Is there a complete gap above band 1 of a hexagonal lattice with plane group p3?

An atom in the infinite continuum has H = −∇² + V with

V = −0.3 [cos x + cos y + cos(x − y)] + 0.2 [sin x − sin y − sin(x − y)] + 0.2 [sin(2x − y) − sin(x − 2y) − sin(x + y)].

The coordinates are the phases bᵢ·r of the cell's reciprocal basis, so ∇² = ∂x² + ∂x∂y + ∂y², with energies in units of ħ²b₁²/2m. Reciprocal vectors G = (h, j) have integer entries, and |G|² = h² + hj + j². Bound Δ = min E₂(k) − max E₁(k), over the whole Brillouin zone of the primitive cell.

Bounds are rounded outwards (lower ones down, upper ones up), and squared distances are rounded up. Percentages and bounds on Δ come from the printed numbers, unless marked “before rounding” or “by slope”.

Term by term V ≥ −(0.3×3 + 0.2×3 + 0.2×3) = −2.1, and subdividing the cell proves V ≥ v = −0.901. Treated as separate oscillators (uncertified), the wells give Δ ≈ 0.15.

well at (in units of π) | per primitive cell | V | curvatures κ | quanta √(2κ) | lowest level
(0, 0) | 1 | −0.900 | 0.450, 0.450 | 0.949, 0.949 | 0.049
(4/3, 2/3) | 1 | −0.070 | 0.0348, 0.0348 | 0.264, 0.264 | 0.194

Symmetry and time reversal leave 1/6 of the zone, a triangle with corners Γ = (0, 0), K′ = (2/3, −1/3) and K = (1/3, 1/3), where |k|² ≤ 1/3. Plane waves up to a cutoff give upper bounds. On the rest H(k) ≥ d(G) = (|G| − |k|max)² − 0.901. If every d exceeds 0.8, subtracting Σ V|G⟩⟨G|V/(d − 0.8) over them (Schur) gives a lower matrix, whose levels below 0.8 are lower bounds at every k. Where a coarse search puts the edges, the two matrices give:

G² up to | waves | least d | E₁ at K′ | E₂ at M = (1/2, 0)
3 | 13 | (√4 − 0.577)² − 0.901 ≈ 1.1 | [−0.207, −0.064] | [0.161, 0.266]
4 | 19 | (√7 − 0.577)² − 0.901 ≈ 3.4 | [−0.0842, −0.0776] | [0.2476, 0.2523]
13 | 55 | (√16 − 0.577)² − 0.901 ≈ 10.8 | [−0.081029, −0.081026] | [0.249852, 0.249854]

With 55 waves, the symmetry points and corners show that Δ ≤ 0.25 + 0.082 = 0.332:

k | levels for V = 0 | E₁ | E₂
Γ | 0, 1 (×6) | [−0.196, −0.195] | [0.694, 0.695]
M = (1/2, 0) | 1/4 (×2) | [−0.098, −0.097] | [0.249, 0.250]
K′ | 1/3 (×3) | [−0.082, −0.081] | [0.252, 0.253]

In between, use that H(k) − |k|² is affine in k. Cut the domain into six cells and freeze the lowest state of each centre. Its energy is at least E₁ and convex in k, so the corners prove E₁ ≤ −0.030:

corners | top Ritz value there
Γ, (1/3, −1/6), (1/6, 1/6) | −0.184, −0.130, −0.130
(1/6, 1/6), (1/3, −1/6), (1/3, 1/12) | −0.135, −0.129, −0.106
(1/6, 1/6), (1/3, 1/12), K | −0.122, −0.108, −0.030
(1/3, −1/6), (1/2, 0), (1/3, 1/12) | −0.119, −0.066, −0.110
(1/3, −1/6), K′, (1/2, 0) | −0.103, −0.040, −0.069
(1/3, 1/12), (1/2, 0), K | −0.098, −0.083, −0.046

For E₂, cut the domain afresh, and in each cell add to the lower matrix a large multiple of the projector on the centre's lowest state. That has rank one, so the least eigenvalue μ is still at most E₂. For any point c, μ − |k − c|² is concave in k, so its least value at the corners bounds the whole cell. With rounded entries this gives E₂ ≥ 0.210:

corners | μ there | c | squared distance to c | least difference
Γ, (1/3, −1/6), (1/6, 1/6) | 0.691, 0.365, 0.366 | (0.25, 0) | 0.063, 0.021, 0.021 | 0.344
(1/6, 1/6), (1/3, −1/6), (1/3, 1/12) | 0.371, 0.370, 0.286 | (1/3, 1/12) | 0.021, 0.063, 0 | 0.286
(1/6, 1/6), (1/3, 1/12), K | 0.356, 0.292, 0.223 | K | 0.084, 0.063, 0 | 0.223
(1/3, −1/6), (1/2, 0), (1/3, 1/12) | 0.365, 0.222, 0.292 | (1/2, 0) | 0.084, 0, 0.021 | 0.222
(1/3, −1/6), K′, (1/2, 0) | 0.345, 0.228, 0.237 | (0.59, −0.18) | 0.063, 0.018, 0.025 | 0.210
(1/3, 1/12), (1/2, 0), K | 0.279, 0.245, 0.233 | (0.4, 0.19) | 0.023, 0.028, 0.016 | 0.217

Conversely, E₁ ≥ −0.0810283 at K′ and E₂ ≤ 0.2498539 at M = (1/2, 0), so Δ ≤ 0.3308822. The slack is the distance to that, as a share of its size. Now bisect the worst cell repeatedly, each half keeping its parent's bound if that is better. Here the corner values and distances aren't rounded. For comparison, the last column uses only that √(E + 0.901) has slope at most 1 in k, with at least as many cells.

cells | max E₁ ≤ | min E₂ ≥ | Δ ≥ | slack | time | Δ ≥, by slope
1 + 1 | 0.033 | 0.107 | 0.074 | 78% | 9 ms | −0.870
6 + 6 | −0.030 | 0.211 | 0.241 | 27% | 0.1 s | −0.334
24 + 24 | −0.0792 | 0.2448 | 0.3240 | 2.1% | 0.5 s | 0.012
100 + 100 | −0.0810259 | 0.2498507 | 0.3308766 | 0.0017% | 1.9 s | 0.183

So 0.3308766 ≤ Δ ≤ 0.3308822, and the gap is complete. Before rounding, the cutoff's uncertainty in the two levels behind the upper bound makes up 67% of this interval. Discarding the cells whose bounds rule them out puts the maximum within 0.019 of K′ and the minimum within 0.037 of M = (1/2, 0), up to symmetry, so the gap is indirect. The oscillator estimate is about 0.45 times the gap.

The same proof at other depths gives:

V scaled by | max E₁ | min E₂ | Δ
0.25 | [0.249, 0.251] | [0.279, 0.281] | [0.028, 0.032]
0.5 | [0.150, 0.152] | [0.286, 0.287] | [0.134, 0.137]
0.75 | [0.039, 0.041] | [0.274, 0.275] | [0.233, 0.236]
1 | [−0.0810283, −0.0810259] | [0.2498507, 0.2498539] | [0.3308766, 0.3308822]